Building Bazley's bound for ¹A₁, ³A₁ and ³E in BeH₃⁵⁺ (right-angled pyramid, R = 1.25 bohr)

Two electrons move in the continuum around fixed nuclei: H(1), H(2) and H(3) are each a distance R from Be, in three perpendicular directions, where R = 1.25. In atomic units Ĥ = h₁ + h₂ + 1/r₁₂, with h = −∇²/2 − 4/r_Be − 1/r_H(1) − 1/r_H(2) − 1/r_H(3). Energies omit the nuclear repulsion, 3·4/1.25 + 3·1/1.768 ≈ 11.297. The point group is C3v, with Be at (0, 0, −0.31), H(1) at (1.02, 0, 0.41), H(2) at (−0.51, 0.88, 0.41) and H(3) at (−0.51, −0.88, 0.41). In each of the sectors ¹A₁ (totally symmetric), ³A₁ and ³E (transforming like x), the levels are E₀ ≤ E₁ ≤ …, with each multiplet counted once. Which configurations carry the lower bound on E₀?

Bounds are rounded outwards (lower ones down, upper ones up). Gaps and percentages come from the printed numbers.

The states of h below −1.12 are counted by the eigenvalues above 1 of its Birman–Schwinger kernel. Expanding that in 2024 Sturmians, with a bound on the rest, shows that eigenvalue number 31 is at most 0.957, so there are only 30: 11×a₁ + 9×e + a₂. Gaussian orbitals |i⟩ approximate those, and 3×e + 4×a₁ more, marked °, allow for correlation. Bounds on their residuals prove h ≥ Σ eᵢ|i⟩⟨i| − 1.12(1 − P), where P projects on all 40. These are the main ones used below, with their radius about the centre of charge, their mean inverse distance from each kind of centre (which shows where they sit) and their e:

orbital | √⟨r²⟩ | ⟨1/r_Be⟩ | ⟨1/r_H(1)⟩ | e
1a₁ | 0.522 | 3.99 | 0.81 | −10.412
2a₁ | 1.10 | 1.18 | 0.97 | −4.735
1e | 1.16 | 1.08 | 0.89 | −4.399
3a₁ | 1.45 | 1.13 | 0.60 | −3.691
2e | 1.7 | 0.76 | 0.74 | −2.724
4a₁ | 1.9 | 0.67 | 0.62 | −2.514
3e | 1.8 | 0.66 | 0.62 | −2.483
5a₁ | 2.2 | 0.67 | 0.55 | −2.311
4e | 2.4 | 0.59 | 0.49 | −2.174
6a₁ | 2.8 | 0.57 | 0.39 | −1.927
9a₁ | 3.4 | 0.40 | 0.37 | −1.442
10a₁ | 3.9 | 0.39 | 0.34 | −1.355
9e | 4.1 | 0.36 | 0.31 | −1.294
11a₁ | 4.7 | 0.34 | 0.26 | −1.178
14a₁° | 1.9 | 2.25 | 0.73 | −0.276
12e° | 2.0 | 1.69 | 0.69 | −0.219
15a₁° | 1.8 | 3.43 | 0.66 | 0.251

Without repulsion a configuration has its bare energy, the sum of its e. A state with an electron outside P is only known to lie above −10.412 − 1.12 = −11.532, a ceiling on every bound from these orbitals. Bazley's projection restores part of the repulsion: by Cauchy–Schwarz, 1/r₁₂ is at least the operator that is (Q r₁₂ Q)⁻¹ on a set Q of configurations and 0 elsewhere, so that replacement lowers every level. A bound is set either by an eigenvalue of the matrix inside Q or by something left outside. Q starts from the lowest configuration. Each later step adds the lowest one outside if that holds the bound down, and otherwise the one that gains most at that step. The first few give a certificate: with their bare energies D on a diagonal and a rounded matrix M ≥ Q r₁₂ Q, completing squares in D + M⁻¹ − x leaves as many negative ones as there are eigenvalues below x. That is done with the exact M⁻¹ and shown rounded, without terms under 0.0005, and rounding M and x can leave it a little below the table's row for the same configurations. The conclusions use each table's last row, and not these short certificates.

¹A₁ has 15·16/2 (a₁⊗a₁) + 12·13/2 (e⊗e) + 1·2/2 (a₂⊗a₂) = 199 configurations. From above, 128 correlated Gaussians give −18.4853, which leaves 2.3387 to recover from bare (1a₁)².

added to Q | its bare energy | bound set by | E₀ ≥ | recovered
(1a₁)² | −10.412 − 10.412 = −20.824 | Q's matrix | −19.002 | 77.9%
1a₁ 2a₁ | −10.412 − 4.735 = −15.147 | Q's matrix | −18.961 | 79.7%
1a₁ 3a₁ | −10.412 − 3.691 = −14.103 | Q's matrix | −18.931 | 80.9%
1a₁ 15a₁° | −10.412 + 0.251 = −10.161 | Q's matrix | −18.893 | 82.6%
1a₁ 6a₁ | −10.412 − 1.927 = −12.339 | Q's matrix | −18.875 | 83.3%
1a₁ 11a₁ | −10.412 − 1.178 = −11.590 | Q's matrix | −18.851 | 84.4%
1a₁ 5a₁ | −10.412 − 2.311 = −12.723 | Q's matrix | −18.836 | 85.0%
all 199 |  | Q's matrix | −18.688 | 91.3%

For the first three, with x = −18.936:

rows of M | rows of M⁻¹, to four decimals | diagonal of D + M⁻¹ − x
0.550  −0.132  −0.122 | 1.9022  0.1955  0.1672 | 0.0142
−0.132  1.187  0.114 | 0.1955  0.8700  −0.0600 | 4.6590
−0.122  0.114  1.255 | 0.1672  −0.0600  0.8185 | 5.6515

The quadratic form is about 5.652(v₃ + 0.030v₁ − 0.011v₂)² + 4.658(v₂ + 0.042v₁)² + 0.0009v₁². Outside Q nothing is below 1a₁ 4a₁ at −12.926, so E₀ ≥ −18.936, against the table's −18.931.

³A₁ has 15·14/2 (a₁⊗a₁) + 12·11/2 (e⊗e) = 171 configurations. From above, 128 correlated Gaussians give −14.2531, which leaves 0.8939 to recover from bare 1a₁ 2a₁.

added to Q | its bare energy | bound set by | E₀ ≥ | recovered
1a₁ 2a₁ | −10.412 − 4.735 = −15.147 | Q's matrix | −14.348 | 89.4%
1a₁ 5a₁ | −10.412 − 2.311 = −12.723 | Q's matrix | −14.332 | 91.2%
1a₁ 4a₁ | −10.412 − 2.514 = −12.926 | Q's matrix | −14.324 | 92.1%
1a₁ 14a₁° | −10.412 − 0.276 = −10.688 | Q's matrix | −14.316 | 93.0%
1a₁ 10a₁ | −10.412 − 1.355 = −11.767 | Q's matrix | −14.309 | 93.7%
1a₁ 9a₁ | −10.412 − 1.442 = −11.854 | Q's matrix | −14.305 | 94.2%
1a₁ 15a₁° | −10.412 + 0.251 = −10.161 | Q's matrix | −14.301 | 94.6%
all 171 |  | Q's matrix | −14.266 | 98.6%

For the first three, with x = −14.325:

rows of M | rows of M⁻¹, to four decimals | diagonal of D + M⁻¹ − x
1.252  −0.261  −0.196 | 0.8302  0.0941  0.0758 | 0.0082
−0.261  2.148  0.193 | 0.0941  0.4805  −0.0389 | 2.0825
−0.196  0.193  1.908 | 0.0758  −0.0389  0.5358 | 1.9348

The quadratic form is about 2.082(v₂ + 0.045v₁ − 0.019v₃)² + 1.934(v₃ + 0.040v₁)² + 0.0008v₁². Outside Q nothing is below 1a₁ 3a₁ at −14.103, so E₀ ≥ −14.325, against the table's −14.324.

³E has 15·12 (a₁⊗e) + 12·11/2 (e⊗e) + 12·1 (e⊗a₂) = 258 configurations. From above, 128 correlated Gaussians give −13.8840, which leaves 0.9270 to recover from bare 1a₁ 1e.

added to Q | its bare energy | bound set by | E₀ ≥ | recovered
1a₁ 1e | −10.412 − 4.399 = −14.811 | Q's matrix | −13.989 | 88.7%
1a₁ 4e | −10.412 − 2.174 = −12.586 | Q's matrix | −13.970 | 90.7%
1a₁ 12e° | −10.412 − 0.219 = −10.631 | Q's matrix | −13.962 | 91.6%
1a₁ 9e | −10.412 − 1.294 = −11.706 | Q's matrix | −13.951 | 92.8%
1a₁ 2e | −10.412 − 2.724 = −13.136 | Q's matrix | −13.945 | 93.4%
1e 3a₁ | −4.399 − 3.691 = −8.090 | Q's matrix | −13.940 | 94.0%
1a₁ 3e | −10.412 − 2.483 = −12.895 | Q's matrix | −13.937 | 94.3%
all 258 |  | Q's matrix | −13.900 | 98.3%

For the first three, with x = −13.964:

rows of M | rows of M⁻¹, to four decimals | diagonal of D + M⁻¹ − x
1.217  −0.283  −0.112 | 0.8578  0.1195  0.0898 | 0.0108
−0.283  2.272  −0.321 | 0.1195  0.4705  0.1098 | 1.8485
−0.112  −0.321  1.497 | 0.0898  0.1098  0.6983 | 4.0313

The quadratic form is about 4.031(v₃ + 0.022v₁ + 0.027v₂)² + 1.846(v₂ + 0.063v₁)² + 0.0013v₁². Outside Q nothing is below 1a₁ 2e at −13.136, so E₀ ≥ −13.964, against the table's −13.962.

Taking out of the full Q every configuration with an orbital of one symmetry lowers the bounds by:

orbitals | ¹A₁ | ³A₁ | ³E
a₁ | 2.136 (to bare (1a₁)²) | 0.881 (to bare 1a₁ 2a₁) | 0.911 (to bare 1a₁ 1e)
e | 0.051 | 0.011 | 0.911 (to bare 1a₁ 1e)
a₂ | under 0.001 | unused | under 0.001

The full bounds took 42 s. In the vector that attains each (uncertified), the slack comes from the projected repulsion and from replacing h by e. Those two parts reach from the unrounded bound up to that vector's own true energy, and so need not add up to the gap to the Gaussians' upper bound. That gap is also given relative to the ionization energy (the ion's ground energy, from a separate trial function, less this level's upper bound: −10.411 + 18.485 = 8.074 for ¹A₁, −10.411 + 14.253 = 3.842 for ³A₁, −10.411 + 13.884 = 3.473 for ³E).

sector | leading weights | true − projected repulsion | ⟨h₁ + h₂⟩ − bare | gap
¹A₁ | (1a₁)² 0.989, 1a₁ 2a₁ 0.0046, 1a₁ 3a₁ 0.0026 | 2.2605 − 2.0522 = 0.2083 | 0.0136 | 0.2027 (2.5%)
³A₁ | 1a₁ 2a₁ 0.985, 1a₁ 5a₁ 0.0044, 1a₁ 3a₁ 0.0041 | 0.8573 − 0.8475 = 0.0098 | 0.0079 | 0.0129 (0.34%)
³E | 1a₁ 1e 0.983, 1a₁ 4e 0.0071, 1a₁ 2e 0.0050 | 0.8843 − 0.8720 = 0.0123 | 0.0068 | 0.0160 (0.46%)